Ground-state phase diagram of the Ising model on the simple cubic lattice

The infinite simple cubic lattice consists of the integer points (x, y, z), with metric R² = x² + y² + z². Each site has a spin σ = ±1, and H = Σ J σᵢσⱼ + Σ Y σᵢσⱼσₖσₗ, counting each pair once, with couplings labelled by symmetry class. Y acts on every image of the tetrahedron (0,0,0), (1,0,0), (0,1,0), (0,0,1) (8 per site).

class | R² | example | pairs per site
1 | 1 | (0,0,0) to (1,0,0) | 3
2 | 2 | (0,0,0) to (1,1,0) | 6
3 | 3 | (0,0,0) to (1,1,1) | 4

Bound the ground-state energy per site, E₀, for all real J₁, J₂, J₃ and Y.

With spatial averages C = ⟨σᵢσⱼ⟩ and U = ⟨σᵢσⱼσₖσₗ⟩, the energy per site is E = 3J₁C₁ + 6J₂C₂ + 4J₃C₃ + 8YU. An inequality that holds in every state of a small cluster can be averaged over all the cluster's symmetry images. That makes it a linear constraint on these moments in any configuration, periodic or not. Below, a, b, c, … are the values on a cluster's sites, in order, and brackets give the classes of their pairs.

On the right triangle a (0,0,0), b (1,1,0), c (0,0,1) [ac in class 1; ab in 2; bc in 3], ⟨(b+c−a)²⟩ = 3 − 2C₁ − 2C₂ + 2C₃ ≥ 1, as the sum is odd, so L₁ = 1 − C₁ − C₂ + C₃ ≥ 0.
On the sites of L₁, (a−b+c)² ≥ 1 gives L₂ = 1 + C₁ − C₂ − C₃ ≥ 0.
On the tetrahedron a (0,0,0), b (1,0,0), c (0,1,0), d (0,0,1), add these lines, whose means follow the arrows:
  −(ab + ac + ad) → −3C₁
  −(bc + bd + cd) → −3C₂
  3abcd → 3U
Over 2⁴ states the least sum is −3, so L₃ = 1 − C₁ − C₂ + U ≥ 0.
On the sites of L₃, add:
  ab + ac + ad → 3C₁
  −(bc + bd + cd) → −3C₂
  −3abcd → −3U
Over 2⁴ states the least sum is −3, so L₄ = 1 + C₁ − C₂ − U ≥ 0.
On the tetrahedron a (0,0,0), b (1,0,0), c (0,1,0), d (0,0,1) [ab, ac, ad in 1; bc, bd, cd in 2; abcd in U], ⟨(1−a)(1+b)(1+c)(1+d) + (1+a)(1−b)(1−c)(1−d)⟩ = 2 − 6C₁ + 6C₂ − 2U, so L₅ = 1 − 3C₁ + 3C₂ − U ≥ 0.
On the sites of L₅, ⟨(1−a)(1−b)(1−c)(1−d) + (1+a)(1+b)(1+c)(1+d)⟩ = 2 + 6C₁ + 6C₂ + 2U, so L₆ = 1 + 3C₁ + 3C₂ + U ≥ 0.
On a (0,0,0), b (1,0,0), c (0,1,0), d (1,1,0), e (0,0,1), f (1,0,1), g (0,1,1) [ab, ac, ae, bd, bf, cd, cg, ef, eg in 1; ad, af, ag, bc, be, ce, df, dg, fg in 2; bg, cf, de in 3], ⟨(a−b−c+d−e+f+g)²⟩ = 7 − 18C₁ + 18C₂ − 6C₃ ≥ 1, so L₇ = 1 − 3C₁ + 3C₂ − C₃ ≥ 0.
On the sites of L₇, ⟨(a+b+c+d+e+f+g)²⟩ = 7 + 18C₁ + 18C₂ + 6C₃ ≥ 1, so L₈ = 1 + 3C₁ + 3C₂ + C₃ ≥ 0.

These enclose a polytope with 6 vertices. As E is linear, its least value at a vertex bounds E₀ from below.

vertex | k with Lₖ = 0 | C₁ | C₂ | C₃ | U | E
I | 1, 2, 3, 4, 5, 7 | 1 | 1 | 1 | 1 | 3J₁ + 6J₂ + 4J₃ + 8Y
II | 1, 3, 5, 6, 7, 8 | 1/3 | −1/3 | −1 | −1 | J₁ − 2J₂ − 4J₃ − 8Y
III | 2, 4, 5, 6, 7, 8 | −1/3 | −1/3 | 1 | 1 | 4J₃ + 8Y − J₁ − 2J₂
IV | 1, 2, 3, 4, 6, 8 | −1 | 1 | −1 | −1 | 6J₂ − 3J₁ − 4J₃ − 8Y
V | 2, 3, 6, 7 | 0 | 0 | 1 | −1 | 4J₃ − 8Y
VI | 1, 4, 5, 8 | 0 | 0 | −1 | 1 | 8Y − 4J₃

Periodic structures realize these:
I: σ = +1 everywhere.
II: σ = −1 only where z ≡ 0 mod 2 (2-site cell).
III: σ = −1 only where y + z ≡ 0 mod 2 (2-site cell).
IV: σ = −1 only where x + y + z ≡ 0 mod 2 (2-site cell, rock-salt order).
V: σ = +1 only at (0,0,0), with periods (1,1,1), (1,−1,1), (−1,1,1) (4-site cell).
VI: σ = −1 only at (0,0,0), (1,0,0), (0,1,0), (0,0,1), with periods (2,0,0), (0,2,0), (0,0,2) (8-site cell).

As all 6 are realized, the bound is always exact. A realized vertex is a ground state wherever no adjacent vertex (in brackets) is lower, for example:
IV: 3J₁ + 4J₃ + 8Y ≥ 0 (I), J₁ ≥ 2J₂ (II), J₁ + 4J₃ + 8Y ≥ 4J₂ (III), 3J₁ + 8J₃ ≥ 6J₂ (V), 3J₁ + 16Y ≥ 6J₂ (VI).
V: 3J₁ + 6J₂ + 16Y ≥ 0 (I), J₁ ≥ 2J₂ + 8J₃ (II), 16Y ≥ J₁ + 2J₂ (III), 6J₂ ≥ 3J₁ + 8J₃ (IV).
VI: 3J₁ + 6J₂ + 8J₃ ≥ 0 (I), J₁ ≥ 2J₂ + 16Y (II), 8J₃ ≥ J₁ + 2J₂ (III), 6J₂ ≥ 3J₁ + 16Y (IV).

The last table starts from the box in which each moment has its own range, and admits the Lₖ by cluster size. It counts the region's vertices and those that a structure realizes. The searches whose results were kept took 0.1 s, with candidate clusters and inequalities already listed.

inequalities | vertices | realized | relative volume
none | 16 | 2 | 13.5
up to 3 sites | 12 | 2 | 9.00
up to 4 sites | 8 | 6 | 1.25
up to 7 sites | 6 | 6 | 1.00